An electron in an orthorhombic nanocrystal with 14 facets

In nm, the crystal is cut out by z ≤ 1, y + z ≤ 2 and x + y + z ≤ 3, with their images under all sign changes. Bound the lowest eigenvalue λ of the continuum −∇² with hard walls, and the confinement energy 38.1λ/m meV for an effective mass of m = 0.13 electron masses.

Bounds are rounded outwards (lower ones down, upper ones up). Gaps, percentages and energies in meV come from the printed bounds.

facet | copies | corners | area | distance from (0, 0, 0) | copies×area/distance
z = 1 | 2 | (−1, −1, 1), (1, −1, 1), (2, 0, 1), (1, 1, 1), (−1, 1, 1), (−2, 0, 1) | 6 | 1 | 12
y + z = 2 | 4 | (−1, 2, 0), (−1, 1, 1), (1, 1, 1), (1, 2, 0) | 2√2 | √2 | 8
x + y + z = 3 | 8 | (3, 0, 0), (1, 2, 0), (1, 1, 1), (2, 0, 1) | 3√3/2 | √3 | 12

The volume is 4 + 16/3 + 12 = 64/3, and a ball of that volume has a lower level (Faber–Krahn), so λ ≥ 3.334. A trial state that is constant on scaled copies of the surface gives λ ≤ π²Σ(area/distance)/(3×volume) ≈ π²×32.000/(3×21.333), at most 4.935.

The section at height z or −z has the area S = 16 − 12z + 2z² for 0 ≤ z ≤ 1. By Faber–Krahn in the plane it costs at least V = (2.4048255…)²π/S, so the lowest level of −f″ + Vf is a lower bound. With each slab's least V, integrate −f″ + Vf = 3.9f downwards from f(1) = 0:

down to z | largest S | V ≥ | −f′/f
0.95 | 6.405 | 2.83 | 20.0
0.9 | 6.820 | 2.66 | 9.96
0.85 | 7.245 | 2.50 | 6.60
0.8 | 7.680 | 2.36 | 4.90
0.75 | 8.125 | 2.23 | 3.87
0.7 | 8.580 | 2.11 | 3.17
0.65 | 9.045 | 2.00 | 2.65
0.6 | 9.520 | 1.90 | 2.25
0.55 | 10.01 | 1.81 | 1.93
0.5 | 10.50 | 1.73 | 1.66
0.45 | 11.01 | 1.65 | 1.43
0.4 | 11.52 | 1.57 | 1.22
0.35 | 12.05 | 1.50 | 1.04
0.3 | 12.58 | 1.44 | 0.872
0.25 | 13.13 | 1.38 | 0.714
0.2 | 13.68 | 1.32 | 0.565
0.15 | 14.25 | 1.27 | 0.421
0.1 | 14.82 | 1.22 | 0.281
0.05 | 15.41 | 1.17 | 0.142
0 | 16.00 | 1.13 | 0.0031

With no node and f still growing at the middle, λ ≥ 3.9. Among states even under x → −x, y → −y and z → −z, Liu's Crouzeix–Raviart bound (9115 faces) puts the first two levels above 4.01 and 8.05. Given the second, Lehmann–Goerisch turns each Ritz upper bound into a lower one, here with polynomials on 51 tetrahedra:

degree | functions | lower | upper | gap/upper | time
2 | 75 | 4.17 | 4.33 | 3.7% | 10 ms
3 | 243 | 4.2522 | 4.2582 | 0.14% | 30 ms
4 | 566 | 4.2549 | 4.2560 | 0.026% | 70 ms
6 | 1881 | 4.25547 | 4.25563 | 0.0038% | 0.4 s

With 4.25547 ≤ λ ≤ 4.25563, the energy is 1247.18 to 1247.23 meV, of which Faber–Krahn proves 78% and the slices 92%. The lowest level that is odd under x → −x lies in [6.2533, 6.2553], by the same method, so it is 585.47 to 586.11 meV higher. The lowest level that is odd under y → −y lies in [7.5893, 7.5930], by the same method, so it is 977.0 to 978.2 meV higher. The lowest level that is odd under z → −z lies in [12.017, 12.037], by the same method, so it is 2274.6 to 2280.6 meV higher.